The three lowest ¹S levels of C⁴⁺, with all forces screened at κ = 0.5

Two electrons move in continuous space around a fixed nucleus of charge 6. In atomic units,
H = p₁²/2 + p₂²/2 − 6exp(−0.5r₁)/r₁ − 6exp(−0.5r₂)/r₂ + exp(−0.5r₁₂)/r₁₂.
The ¹S sector has L = 0, even parity and symmetry in the positions of 1 and 2. Its continuum starts at E∞, the screened 1s energy of C⁵⁺. Enclose its lowest levels E₁ ≤ E₂ ≤ E₃, relative to the binding energies Bₖ = E∞ − Eₖ, taking the bound on E₄ from a homotopy.

Bounds and the final ranges are rounded outwards (lower ends down, upper ends up). Gaps and shortfalls come from the printed numbers, unless stated otherwise.

The start. Dropping exp(−0.5r₁₂)/r₁₂ leaves H(0), two electrons in −6exp(−0.5r)/r. Counting nodes in interval arithmetic gives −15.178117030 ≤ E∞ ≤ −15.178117029. Every other orbital lies above −2.2, and twice that exceeds E∞, so below E∞ one electron stays in 1s. Screening raises a level by between 0 and 3:
orbital | Coulomb | screened ≥ | Coulomb + 3
1s | −18.00000 | −15.17812 | −15.00000
2s | −4.50000 | −2.13970 | −1.50000
3s | −2.00000 | −0.24678 | 1.00000
There is no 4s level below −0.003.
Adding E∞, the lowest ¹S levels of H(0) are at least −30.35624 (1s²), −17.31782 (1s2s), −15.42490 (1s3s) and −15.18112 (all the rest).

The homotopy. H(t) = H(0) + t exp(−0.5r₁₂)/r₁₂ increases with t, so E₄ ≥ −15.18112, which is H(0)'s bound, holds at t = 1 too, with no intermediate step.

Temple and Lehmann. Take the bound on E₄ as ρ = −15.18112. No level lies between E₃ and ρ, so (H − E₃)(H + 15.18112) ≥ 0. Any ψ with ⟨H⟩ < −15.18112 and variance σ² then gives E₃ ≥ ⟨H⟩ − σ²/(−15.18112 − ⟨H⟩). Temple's bound uses the third Rayleigh–Ritz function, and Lehmann's the function that maximizes the right-hand side, among
ψ = P(Ω) exp(−6r₁ − 1.3r₂) + P(Ω − 2) exp(−9r₁ − 9r₂) + (1 ↔ 2),
where each P(n) is any polynomial of degree n in r₁, r₂, r₁₂ (absent for n < 0). The table gives the Ritz upper bound, that function's variance, the two lower bounds, and the gap from Lehmann to Ritz.
Ω | terms | Ritz | σ² | Temple | Lehmann | gap/B₃ | seconds
1 | 4 | 1.314 | 231 | – | – | – | 0.02
2 | 11 | −15.2497 | 0.411 | −21.3 | −16.15 | 9.9 | 0.06
3 | 23 | −15.2556 | 0.441 | −21.2 | −15.73 | 5.2 | 0.1
4 | 42 | −15.2680 | 0.00716 | −15.351 | −15.307 | 0.43 | 0.3
5 | 69 | −15.2685 | 0.0152 | −15.45 | −15.2742 | 0.063 | 0.7
6 | 106 | −15.26886 | 0.00138 | −15.285 | −15.26962 | 0.0084 | 2
7 | 154 | −15.26890 | 6.99e-4 | −15.2769 | −15.26907 | 0.0019 | 4
Up to Ω = 1 the Ritz value exceeds −15.18112, so no lower bound is given. Interval arithmetic certifies −15.26907 ≤ E₃ ≤ −15.26890, and the upper bound gives the scale B₃ ≈ 0.09078.

Uncertified moments of three trial functions for E₃, where a cusp is the mean logarithmic slope of ψ at contact:
function | Ritz, Ω = 3 | Lehmann, Ω = 3 | Ritz, Ω = 7
⟨r₁⟩ = ⟨r₂⟩ | 1.893 | 1.875 | 2.104
⟨r₁₂⟩ | 3.545 | 3.508 | 3.966
⟨1/r₁₂⟩ | 0.3690 | 0.3444 | 0.3456
cusp in r₁ (Kato's value: −6) | −6.004 | −5.999 | −5.998
cusp in r₁₂ (Kato's value: 0.5) | 0.376 | 0.374 | 0.493

Level 2. The lower bound on E₃, rounded down, now serves as ρ = −15.27, with
ψ = P(Ω) exp(−6r₁ − 3.2r₂) + P(Ω − 2) exp(−9r₁ − 9r₂) + (1 ↔ 2).
Ω | terms | Ritz | σ² | Temple | Lehmann | gap/B₂ | seconds
1 | 4 | −16.1 | 6.14 | −23.5 | −21.4 | 4.0 | 0.02
2 | 11 | −16.47 | 1.27 | −17.6 | −16.70 | 0.17 | 0.06
3 | 23 | −16.503 | 0.216 | −16.68 | −16.530 | 0.020 | 0.2
4 | 42 | −16.5057 | 0.0158 | −16.519 | −16.5089 | 0.0024 | 0.3
5 | 69 | −16.50585 | 0.00221 | −16.5077 | −16.50632 | 3.5e-4 | 0.8
6 | 106 | −16.505870 | 2.26e-4 | −16.50606 | −16.505952 | 6.2e-5 | 1
7 | 154 | −16.5058715 | 6.04e-5 | −16.505921 | −16.505895 | 1.8e-5 | 3
At Ω = 2, by the unrounded values, Lehmann gives up about 0.019 in ⟨H⟩ to cut σ² from 1.27 to 0.278. So −16.505895 ≤ E₂ ≤ −16.5058715, and the upper bound gives the scale B₂ ≈ 1.328.

A certificate of 9 terms:
ψ = (r₂ − 3.54r₂² − 0.13r₁² − 0.0967r₂r₁₂ + 2.17r₂³ − 1.01r₂⁴) exp(−6r₁ − 3.2r₂) + (0.447 + 1.8r₂ + 2.8r₂r₁₂) exp(−9r₁ − 9r₂) + (1 ↔ 2)
has ⟨H⟩ ≈ −16.492 and σ² ≈ 0.140. Subtracting 0.140/1.222 gives E₂ ≥ −16.61, which is 0.078 B₂ short of the upper bound. Refitting without each term in turn, with unrounded coefficients, multiplies the shortfall by 12, 10, 1.4, 1.5, 3.0, 2.8, 17, 6.1, 4.5.

What mattered for E₂. With the space at Ω = 6 restricted in one way at a time, the unrounded bounds lie this far from the unrounded Ritz value at Ω = 7, in units of B₂:
restriction | terms | Ritz above | Lehmann below
full space | 106 | 5.0e-7 | 6.0e-5
without exp(−9r₁ − 9r₂) | 84 | 7.2e-6 | 0.0016
no r₁₂ in P | 37 | 0.0032 | 0.16
even powers of r₁₂ in P | 64 | 3.1e-4 | 0.12
P linear in r₁₂ | 64 | 9.1e-5 | 0.017
P quadratic in r₁₂ | 83 | 4.0e-6 | 0.0011

Level 1. The lower bound on E₂, rounded down, now serves as ρ = −16.6, with
ψ = P(Ω) exp(−6r₁ − 6r₂) + P(Ω − 2) exp(−13r₁ − 13r₂) + (1 ↔ 2).
Ω | terms | Ritz | σ² | Temple | Lehmann | gap/B₁ | seconds
0 | 1 | −27.06 | 10.3 | −28.05 | −28.05 | 0.082 | 0.02
1 | 3 | −27.224 | 2.02 | −27.42 | −27.310 | 0.0071 | 0.02
2 | 8 | −27.238 | 0.216 | −27.259 | −27.250 | 0.0010 | 0.06
3 | 16 | −27.2390 | 0.0501 | −27.2438 | −27.2419 | 2.4e-4 | 0.1
5 | 47 | −27.239187 | 0.00158 | −27.23934 | −27.239280 | 7.7e-6 | 0.4
7 | 104 | −27.23918969 | 5.78e-5 | −27.2391952 | −27.2391928 | 2.6e-7 | 2
So −27.2391928 ≤ E₁ ≤ −27.23918969, and the upper bound gives the scale B₁ ≈ 12.06.

A certificate of 8 terms:
ψ = (1 + 0.33r₂ + 0.39r₁₂ − 0.42r₁r₂ + 0.54r₂r₁₂ − 0.38r₁₂² + 1.2r₂³) exp(−6r₁ − 6r₂) + (−27r₁r₂²) exp(−13r₁ − 13r₂) + (1 ↔ 2)
has ⟨H⟩ ≈ −27.2353 and σ² ≈ 0.181. Subtracting 0.181/10.6353 gives E₁ ≥ −27.253, which is 0.0011 B₁ short of the upper bound. Refitted without each term in turn, the shortfall grows by factors of 250, 2.2, 13, 1.7, 1.6, 3.6, 1.4, 1.6.

Where the slack in E₁ is. By quadrature, each range of the larger distance holds these shares of the Ritz function's probability and variance:
max(r₁, r₂) | probability at Ω = 5 | σ² at Ω = 2 | σ² at Ω = 5
below 0.08 | 0.4% | 16.3% | 9.9%
0.08 to 0.2 | 14.5% | 45.6% | 21.3%
0.2 to 0.4 | 52.2% | 20.9% | 51.7%
0.4 to 1 | 32.7% | 16.7% | 15.6%
above 1 | 0.2% | 0.5% | 1.5%

What follows. One unit of energy is about 27.211 eV, and the approximate values come from the lower ends. The last 2 columns show how far each lower bound falls short of the best upper one, divided by that level's scale.
k | Bₖ | ≈ Bₖ in eV | H(0) | Lehmann
1 | 12.06107266 to 12.06107578 | 328 | 0.26 | 2.6e-7
2 | 1.3277544 to 1.3277780 | 36.1 | 0.61 | 1.8e-5
3 | 0.09078 to 0.09096 | 2.47 | 1.7 | 0.0019
Any fourth ¹S level is bound by at most 0.0031.